Ising model on the star lattice, with J₁, J₂, W₁, W₂ and h

The infinite star lattice has sites (0,−5), (−5,0), (5,0), (3,1), (1,3), (0,5), repeated with periods (4,4) and (−4,8), with metric R² = x² + xy + y². Each site has a spin σ = ±1, and H = Σ J σᵢσⱼ + Σ W σᵢσⱼσₖ − Σ h σᵢ, counting each pair once, with couplings labelled by symmetry class. W₁ acts on every image of the equilateral triangle (4,−1), (5,0), (3,1) (1/3 per site). W₂ acts on every image of the triangle (5,0), (3,1), (1,3) (2 per site).

class | R² | example | pairs per site
1 | 3 | (5,0) to (3,1) | 1
2 | 4 | (3,1) to (1,3) | 1/2

Bound the ground-state energy per site, E₀, for (J₁, J₂, W₁, W₂, h) = (4, 1, −1, 1, 7), (4, 2, −1, −1, 2) and (3, 1, 2, 1, 4).

With spatial averages M = ⟨σ⟩, C = ⟨σᵢσⱼ⟩ and T = ⟨σᵢσⱼσₖ⟩, the energy per site is E = J₁C₁ + (1/2)J₂C₂ + (1/3)W₁T₁ + 2W₂T₂ − hM. An inequality that holds in every state of a small cluster can be averaged over all the cluster's symmetry images. That makes it a linear constraint on these moments in any configuration, periodic or not. Below, a, b, c, … are the values on a cluster's sites, in order, and brackets give the classes of their pairs. Each step adds a constraint that the last optimum violates, and minimizes E again. The steps were picked from a wider search, with the final certificate known.

For (4, 1, −1, 1, 7), E = −7M + 4C₁ + (1/2)C₂ − (1/3)T₁ + 2T₂. Term by term, E ≥ −83/6 at the moments (M, C₁, C₂, T₁, T₂) = (1, −1, −1, 1, −1).
On the pair a (5,0), b (3,1) [in class 1], L₁ = ⟨(1−a)(1−b)⟩ = 1 − 2M + C₁ ≥ 0. It was −2 at the last optimum; now linear programming gives E ≥ −41/6 at (0, −1, −1, 1, −1).
On the equilateral triangle a (4,−1), b (5,0), c (3,1) [all pairs in class 1], ⟨(a+b+c)²⟩ = 3 + 6C₁ ≥ 1, as the sum is odd, so L₂ = 1 + 3C₁ ≥ 0. It was −2; now E ≥ −13/2 at (1/3, −1/3, −1, 1, −1).
On (3,1), (1,3) [in class 2], L₃ = ⟨(1−a)(1−b)⟩ = 1 − 2M + C₂ ≥ 0. It was −2/3; now E ≥ −37/6 at (1/3, −1/3, −1/3, 1, −1).
On (4,−1), (5,0), (3,1) [all pairs in class 1; abc in T₁], L₄ = ⟨(1−a)(1−b)(1−c)⟩ = 1 − 3M + 3C₁ − T₁ ≥ 0. It was −2; now E ≥ −11/2 at (1/3, −1/3, −1/3, −1, −1).
On a (4,−1), b (5,0), c (3,1), d (1,3), add these lines, whose means follow the arrows:
  ab → C₁
  acd + bcd → 2T₂
Over 2⁴ states the least sum is −1, so L₅ = 1 + C₁ + 2T₂ ≥ 0. It was −4/3; now E ≥ −29/6 at (1, 1, 1, 1, −1).
On (5,0), (3,1), (1,3) [ab in class 1; abc in T₂], ⟨(1−a)(1+b)(1−c) + (1+a)(1−b)(1−c)⟩ = 2 − 2M − 2C₁ + 2T₂, so L₆ = 1 − M − C₁ + T₂ ≥ 0. It was −2; now E ≥ −13/3 at (1/2, 0, 0, −1/2, −1/2).
The certificate is E + 13/3 = (19/8)L₁ + (1/2)L₃ + (1/3)L₄ + (7/8)L₅ + (1/4)L₆, in which no term is negative. From above, a search of periodic cells suggests σ = −1 only at (−1,−3), (4,−3), (7,0), (−4,3), (1,3), (1,8), with periods (8,8), (−8,16) (24-site cell). Per cell 12 of 24 and 6 of 12 pairs are antiparallel, which matches the optimum, so E₀ = −13/3.
Relative to the ordering energy (a uniformly random configuration’s energy minus this one’s), 13/3, the gap went 219%, 58%, 50%, 42%, 27%, 12%, 0, and dropping one constraint reopens it to 15% (L₁), 12% (L₃), 12% (L₄), 27% (L₅) or 12% (L₆). For general couplings the multipliers are (2J₁ − 3J₂ + 5W₁ − 2W₂ + 3h)/8 on L₁, J₂/2 on L₃, −W₁/3 on L₄, (2J₁ + J₂ + W₁ + 6W₂ − h)/8 on L₅ and (2W₂ + h − 2J₁ − J₂ − W₁)/4 on L₆. Varying h alone, the proof holds for 6 ≤ h ≤ 14. Below 6 the structure is beaten by σ = −1 only where x + y ≡ 1 mod 4 (6-site cell), with moments (1/3, −1/3, −1/3, −1, −1/3). Above 14 it is beaten by σ = +1 everywhere, with moments (1, 1, 1, 1, 1).

For (4, 2, −1, −1, 2), E = −2M + 4C₁ + C₂ − (1/3)T₁ − 2T₂. With L₁ to L₆, E ≥ −13/3 at (0, −1/3, −1, 0, 1).
On (5,0), (3,1), (1,3) [bc in class 2; abc in T₂], ⟨(1−a)(1−b)(1−c) + (1−a)(1+b)(1+c)⟩ = 2 − 2M + 2C₂ − 2T₂, so L₇ = 1 − M + C₂ − T₂ ≥ 0. It was −1; now E ≥ −10/3 at (1/3, −1/3, 1/3, −1, 1).
On the sites of L₅, add:
  ab → C₁
  −(acd + bcd) → −2T₂
Over 2⁴ states the least sum is −1, so L₈ = 1 + C₁ − 2T₂ ≥ 0. It was −4/3; now E ≥ −8/3 at (1/3, −1/3, −1/3, −1, 1/3).
The certificate is E + 8/3 = (5/6)L₂ + (1/3)L₄ + L₇ + (1/2)L₈. Take σ = +1 only at (3,−4), (−1,−3), (4,−3), (7,0), (3,1), (−4,3), (−3,4), (0,5), with periods (12,0), (0,12) (18-site cell). Per cell 12 of 18 and 8 of 9 pairs are antiparallel, and the moments are (−1/9, −1/3, −7/9, 1/3, 1/3), so E₀ = −8/3.
Relative to the ordering energy, 8/3, the gap went 63%, 25%, 0, and dropping one constraint reopens it to 50% (L₂), 25% (L₄), 13% (L₇) or 25% (L₈). The simpler choice of σ = −1 only where 2x + y ≡ 1, 2 mod 6 (6-site cell) has moments (0, −1/3, −1, 0, 0), so the certificate's nonzero term is L₈ = 2/3, and it lies (1/2)·(2/3) = 1/3 above the lower bound.

For (3, 1, 2, 1, 4), E = −4M + 3C₁ + (1/2)C₂ + (2/3)T₁ + 2T₂. With L₁ to L₈, E ≥ −23/6 at (1/3, −1/3, −1/3, −1, −1/3).
The certificate is E + 23/6 = (3/2)L₁ + (1/6)L₂ + (1/2)L₃ + L₅ + (2/3)(1 + T₁). Take σ = −1 only where x + y ≡ 1 mod 4 (6-site cell). Per cell 4 of 6 and 2 of 3 pairs are antiparallel, which matches the optimum, so E₀ = −23/6.
Relative to the ordering energy, 23/6, dropping one constraint reopens the gap to 7.0% (L₁), 8.7% (L₃) or 35% (L₅). Dropping just L₂ costs nothing. For general couplings the multipliers are (h − J₂)/2 on L₁, (2J₁ + J₂ − 2W₂ − h)/6 on L₂, J₂/2 on L₃, W₂ on L₅ and W₁/3 on (1 + T₁). Varying W₂ alone, the proof holds for 0 ≤ W₂ ≤ 3/2.

The searches whose results were kept took 0.4 s.